Rabi model with a Stark term: lowest level of a sector

A doublet (σz = ±1, σ₊ = σ₋† = |↑⟩⟨↓|) couples to an untruncated oscillator a. In units of a's quantum,
H = a†a + 1.5σz + 0.5σz a†a + 0.4(a + a†)(σ₊ + σ₋).
Enclose the lowest energy E among the states that H connects to |0,↓⟩ (no quanta).

Bounds are rounded outwards (lower ones down, upper ones up). Gaps, misses and percentage errors come from the printed numbers.

aσ₊ annihilates |0,↓⟩, and a†σ₊ and a†σ₋ alternately generate |0,↓⟩, |1,↑⟩, |2,↓⟩, |3,↑⟩, |4,↓⟩, …. In this chain d(n) = ⟨n|H|n⟩ and β(n) = ⟨n−1|H|n⟩², counting sites from 0.
|2j,↓⟩: d(2j) = 2j − 1.5 − 0.5(2j) = j − 1.5, β(2j) = 0.16(2j).
|2j+1,↑⟩: d(2j+1) = (2j+1) + 1.5 + 0.5(2j+1) = 3j + 3, β(2j+1) = 0.16(2j+1).
Thus d = −1.5, 3, −0.5, 6, 0.5, 9, 1.5, 12, … and β = 0, 0.16, 0.32, 0.48, 0.64, 0.8, 0.96, 1.12, ….

For any weight q > 0, a link can lower the energy by at most qψ(n)² + (β/q)ψ(n−1)², by a completed square. So H ≥ diag R, with R(n) = d(n) − q(n) − β(n+1)/q(n+1) and q(0) = 0. The weights q(2j) = 0.1(2j) and q(2j+1) = 1.25(2j+1) give
R(2j) = j − 1.5 − 0.1(2j) − 0.128 = 0.8j − 1.628,
R(2j+1) = 3j + 3 − 1.25(2j+1) − 1.6 = 0.5j + 0.15.
So R = −1.628, 0.15, −0.828, 0.65, −0.028, … and E ≥ R(0) = −1.628.

Now keep sites 0 to 3 exact. For the tail, q(2j) = 0.4(2j) and q(2j+1) = 1.25(2j+1) give
R(2j) = j − 1.5 − 0.4(2j) − 0.128 = 0.2j − 1.628,
R(2j+1) = 3j + 3 − 1.25(2j+1) − 0.4 = 0.5j + 1.35.
Beyond site 3, R(n) ≥ R(4) = −1.228 ≥ x = −1.5382, so there the pivots of H − x, eliminated inwards by p(n) = d(n) − x − β(n+1)/p(n+1), are at least q(n). From q(4) = 1.6, rounding down:
p(3): 7.5382 − 0.64/1.6 → 7.1382
p(2): 1.0382 − 0.48/7.1382 → 0.9709
p(1): 4.5382 − 0.32/0.9709 → 4.2086
p(0): 0.0382 − 0.16/4.2086 → 0.0001
All are positive, so E ≥ −1.5382. The state ψ = (200, −19, 11, −1) has Σψ² = 40483 and Σdψ² = −60000 + 1083 − 60.5 + 6 = −58971.5, and the links subtract 2(3800√0.16 + 209√0.32 + 11√0.48) ≥ 3291.6, so ⟨H⟩ ≤ (−58971.5 − 3291.6)/40483 ≤ −1.538.

The coupling lowers the level by S = d(0) − E ≈ 0.0380. Each row is a separate certificate, whose pivots keep more digits than the worked ones.
last site kept | lower (pivots) | upper (chain cut there) | gap/S | time
1 | −1.5387 | −1.5352 | 0.092 | 3 ms
2 | −1.53822 | −1.53782 | 0.011 | 3 ms
3 | −1.538020 | −1.538008 | 3.2e-4 | 3 ms
4 | −1.53801750 | −1.53801690 | 1.6e-5 | 4 ms
5 | −1.538017262 | −1.538017247 | 3.9e-7 | 4 ms

The bound −1.628 misses by 237% of S, of which 20% is ⟨R⟩ − R(0) and 80% the dropped squares. Uncertified, ⟨a†a⟩ ≈ 0.0151 and ⟨σz⟩ ≈ −0.982.

Second-order perturbation theory about site 0 gives −1.5 − 0.16/4.5 ≈ −1.535556, which is too high by 6.5% of S. Fourth order adds (0.16/4.5²)(0.16/4.5 − 0.32/1) ≈ −0.002247, and the sum, −1.537803, is too high by 0.56% of S. Without the odd links (rotating-wave approximation) the lowest level is the unpaired |0,↓⟩, at −1.5, which is too high by 100% of S.

With the couplings scaled by λ, new round weights, and the miss and S taken from each row's upper bound:
λ | bound from the least R | E | its miss/S
0.25 | −1.50800 | [−1.50224, −1.50223] | 259%
0.5 | −1.53200 | [−1.50904, −1.50903] | 254%
1.5 | −1.7400 | [−1.5942, −1.5941] | 155%
2 | −2.012 | [−1.697, −1.696] | 161%
3 | −2.460 | [−2.230, −2.229] | 32%